Anticommutation bounds for the XY model on a square bipyramid

With Pauli matrices X, Y, Z on 6 sites, H is the sum of
2XᵢXⱼ − YᵢYⱼ on i–j = 1–2, 1–4, 1–5, 1–6, 2–3, 2–5, 2–6, 3–4, 3–5, 3–6, 4–5, 4–6
Bound its lowest eigenvalue E₀.

Bounds, including those on the stars' eigenvalues, are rounded outwards (lower ones down, upper ones up). Percentages come from the printed bounds.

The 24 terms alone give E₀ ≥ −12×2 − 12×1 = −36. If strings P anticommute in pairs, (Σ cP)² = Σ c². Split H into such groups, and add up their minima:
  2X₁X₂ − Y₂Y₆ ≥ −√5
  −Y₁Y₂ + 2X₂X₆ ≥ −√5
  2X₁X₄ − Y₄Y₆ ≥ −√5
  −Y₁Y₄ + 2X₄X₆ ≥ −√5
  2X₁X₅ − Y₃Y₅ ≥ −√5
  −Y₁Y₅ + 2X₂X₅ ≥ −√5
  2X₁X₆ − Y₃Y₆ ≥ −√5
  −Y₁Y₆ + 2X₃X₆ ≥ −√5
  2X₂X₃ − Y₃Y₄ ≥ −√5
  −Y₂Y₃ + 2X₃X₅ ≥ −√5
  −Y₂Y₅ + 2X₄X₅ ≥ −√5
  2X₃X₄ − Y₄Y₅ ≥ −√5
So E₀ ≥ −12×√5 ≥ −26.833.

Or split H into stars, each with half of each of one site's bonds. Their lowest eigenvalues are at least −4.175 for {1…6}, so E₀ ≥ −25.05.

From above, take a stabilizer state with Y₁Y₂ = Y₁Y₄ = Y₁Y₅ = Y₁Y₆ = Y₂Y₃ = +1. Then Y₂Y₅ = Y₁Y₂·Y₁Y₅ = +1, Y₂Y₆ = Y₁Y₂·Y₁Y₆ = +1, Y₃Y₄ = Y₁Y₂·Y₁Y₄·Y₂Y₃ = +1, Y₃Y₅ = Y₁Y₂·Y₁Y₅·Y₂Y₃ = +1, Y₃Y₆ = Y₁Y₂·Y₁Y₆·Y₂Y₃ = +1, Y₄Y₅ = Y₁Y₄·Y₁Y₅ = +1 and Y₄Y₆ = Y₁Y₄·Y₁Y₆ = +1. The other 12 terms average 0, as each anticommutes with one of these (X₁X₂ with Y₁Y₄, X₁X₄ with Y₁Y₂, X₁X₅ with Y₁Y₂, X₁X₆ with Y₁Y₂, X₂X₃ with Y₁Y₂, X₂X₅ with Y₁Y₂, X₂X₆ with Y₁Y₂, X₃X₄ with Y₁Y₄, …). So E₀ ≤ −12×1 = −12.

Diagonalization certifies −15.31371 ≤ E₀ ≤ −15.31370. Relative to that upper bound, the groups are 75% off, the stars 64% and the stabilizer state 22%. A moment bound minimizes ⟨H⟩ requiring only ⟨O†O⟩ ≥ 0, for O in the span of 1 and:
  the 18 single Paulis (6 moments after symmetry): E₀ ≥ −24.001, 57% off
  the 24 terms, knowing only which anticommute (Lovász): E₀ ≥ −26.833, 75% off
  the terms, with their true products (11 moments): E₀ ≥ −16.150, 5.5% off
  + all strings on a site or bond (27 moments): E₀ ≥ −15.349, 0.23% off
  + products of touching terms (32 moments, 0.2 s): E₀ ≥ −15.31371, <0.001% off
  + products of any two terms (40 moments, 0.8 s): E₀ ≥ −15.31371, <0.001% off

Uncertified means of each type of term:
term | Lovász | last relaxation | a ground state
XX | −0.894 | −0.236 | −0.236
YY | 0.447 | 0.805 | 0.805